An electron in a three-quarter disc with a harmonic potential: hypervirial bounds

In effective atomic units, H = −½∇² + 0.005r² acts in the 2D continuum region r < 4, 0 < φ < 3π/2, with ψ = 0 at r = 4 and ψ = 0 on the flat part of the boundary. The wave function is regular at r = 0. Use moments of the density to locate E, the lowest level with the angular factor sin(2φ/3), and its force on the wall at r = R = 4, meaning −∂E/∂R at fixed potential. Levels are counted within that sector.

Bounds, including intermediate ones, are rounded outwards (lower ones down, upper ones up), and the e at which the search starts is rounded down. Gaps come from the printed numbers.

With r = 4x and e = 32E, u = √r × (radial function) obeys −u″ + Qu = eu, where Q = (7/36)/x² + (64/25)x². Let ∫u² dx = 1 and w = u′(1)². For g(0) = 0, the commutator with g∂ + ∂g gives ⟨Dg⟩ = g(1)w, where Dg = ½g‴ + 2(e − Q)g′ − Q′g. So
  g = x: w = 2e − (256/25)⟨x²⟩
  g = x²: w = 4e⟨x⟩ − (7/18)⟨1/x⟩ − (384/25)⟨x³⟩
  g = x³: w = 6e⟨x²⟩ + 20/9 − (512/25)⟨x⁴⟩
  g = x⁴: w = 8e⟨x³⟩ + (65/6)⟨x⟩ − (128/5)⟨x⁵⟩
  g = x⁵: w = 10e⟨x⁴⟩ + (256/9)⟨x²⟩ − (768/25)⟨x⁶⟩
  g = x⁶: w = 12e⟨x⁵⟩ + (1045/18)⟨x³⟩ − (896/25)⟨x⁷⟩
  g = x⁷: w = 14e⟨x⁶⟩ + (308/3)⟨x⁴⟩ − (1024/25)⟨x⁸⟩
If Dg > 0 inside and g(1) ≤ 0, the two sides have opposite signs, so no level has that e. Dg is linear in e, so checking two energies excludes all between. The windows below are placed knowing the levels, from local-energy bounds.

Since 0.005r² ≥ 0, and the lowest level without it is at least 0.356, E ≥ 0.3560. The search therefore starts at e = 11.

g = 2x − x² + 4x³ − 70x⁴ + 154x⁵ − 124x⁶ + 35x⁷ has g(1) = 0 and
  x·Dg = e(4x − 4x² + 24x³ − 560x⁴ + 1540x⁵ − 1488x⁶ + 490x⁷) + 7/18 + (80/9)x − (2275/3)x² + (980992/225)x³ − (1616294/225)x⁴ + (263356/75)x⁵ + 1792x⁶ − (118272/25)x⁷ + (111104/25)x⁸ − (7168/5)x⁹.
At e = 11 that is 7/18 + (476/9)x − (2407/3)x² + (1040392/225)x³ − (3002294/225)x⁴ + (1533856/75)x⁵ − 14576x⁶ + (16478/25)x⁷ + (111104/25)x⁸ − (7168/5)x⁹, which stays above 0.088 on 0 < x < 1, coming closest near x = 0.23.
At e = 11.5 that is 7/18 + (494/9)x − (2413/3)x² + (1043092/225)x³ − (3065294/225)x⁴ + (1591606/75)x⁵ − 15320x⁶ + (22603/25)x⁷ + (111104/25)x⁸ − (7168/5)x⁹, which stays above 0.14 on 0 < x < 1, coming closest near x = 0.28.
This excludes 11 ≤ e ≤ 11.5.

g = −x² − 4x³ + 34x⁴ − 66x⁵ + 51x⁶ − 14x⁷ has g(1) = 0 and
  x·Dg = e(−4x² − 24x³ + 272x⁴ − 660x⁵ + 612x⁶ − 196x⁷) + 7/18 − (80/9)x + (1105/3)x² − (5632/3)x³ + (446429/150)x⁴ − (101656/75)x⁵ − (4352/5)x⁶ + (50688/25)x⁷ − (45696/25)x⁸ + (14336/25)x⁹.
At e = 20 that is 7/18 − (80/9)x + (865/3)x² − (7072/3)x³ + (1262429/150)x⁴ − (1091656/75)x⁵ + (56848/5)x⁶ − (47312/25)x⁷ − (45696/25)x⁸ + (14336/25)x⁹, which stays above 0.3 on 0 < x < 1, coming closest near x = 0.02.
At e = 26 that is 7/18 − (80/9)x + (793/3)x² − (7504/3)x³ + (1507229/150)x⁴ − (1388656/75)x⁵ + (75208/5)x⁶ − (76712/25)x⁷ − (45696/25)x⁸ + (14336/25)x⁹, which stays above 0.094 on 0 < x < 1, coming closest near x = 0.78.
This excludes 20 ≤ e ≤ 26.

Local-energy bounds show that the lowest level is the only one between e = 11.5 and 20, with the next Δ ≈ 31.3 higher. For each degree of g, linear programs extend chains of excluded windows inwards from those two values until the steps become small, each aimed part of the way to the known level and checked exactly. On what is left, any g with g(1) = 1 puts w between the extremes of Dg.
degree | new windows | e ≥ | e ≤ | gap/Δ | w ≥ | w ≤ | seconds
4 | 0 | 11.5 | 20.0 | 0.27 | 19 | 37 | 0.06
6 | 0 | 11.5 | 20.0 | 0.27 | 20 | 37 | 0.08
8 | 12 | 11.98 | 12.58 | 0.019 | 20.9 | 22.1 | 0.3
10 | 19 | 12.153 | 12.167 | 4.5e-4 | 21.282 | 21.308 | 0.6
12 | 13 | 12.15763 | 12.15817 | 1.7e-5 | 21.2901 | 21.2912 | 0.6
The best of these give 0.379925 ≤ E ≤ 0.379943, and the force w/(2R³) = w/128 lies between 0.1663289 and 0.1663375.

The eigenfunction has e ≈ 12.16, ⟨x⟩ ≈ 0.5142 and ⟨x²⟩ ≈ 0.2954 (uncertified), so the first relation reads w ≈ 24.32 − 3.02 ≈ 21.3.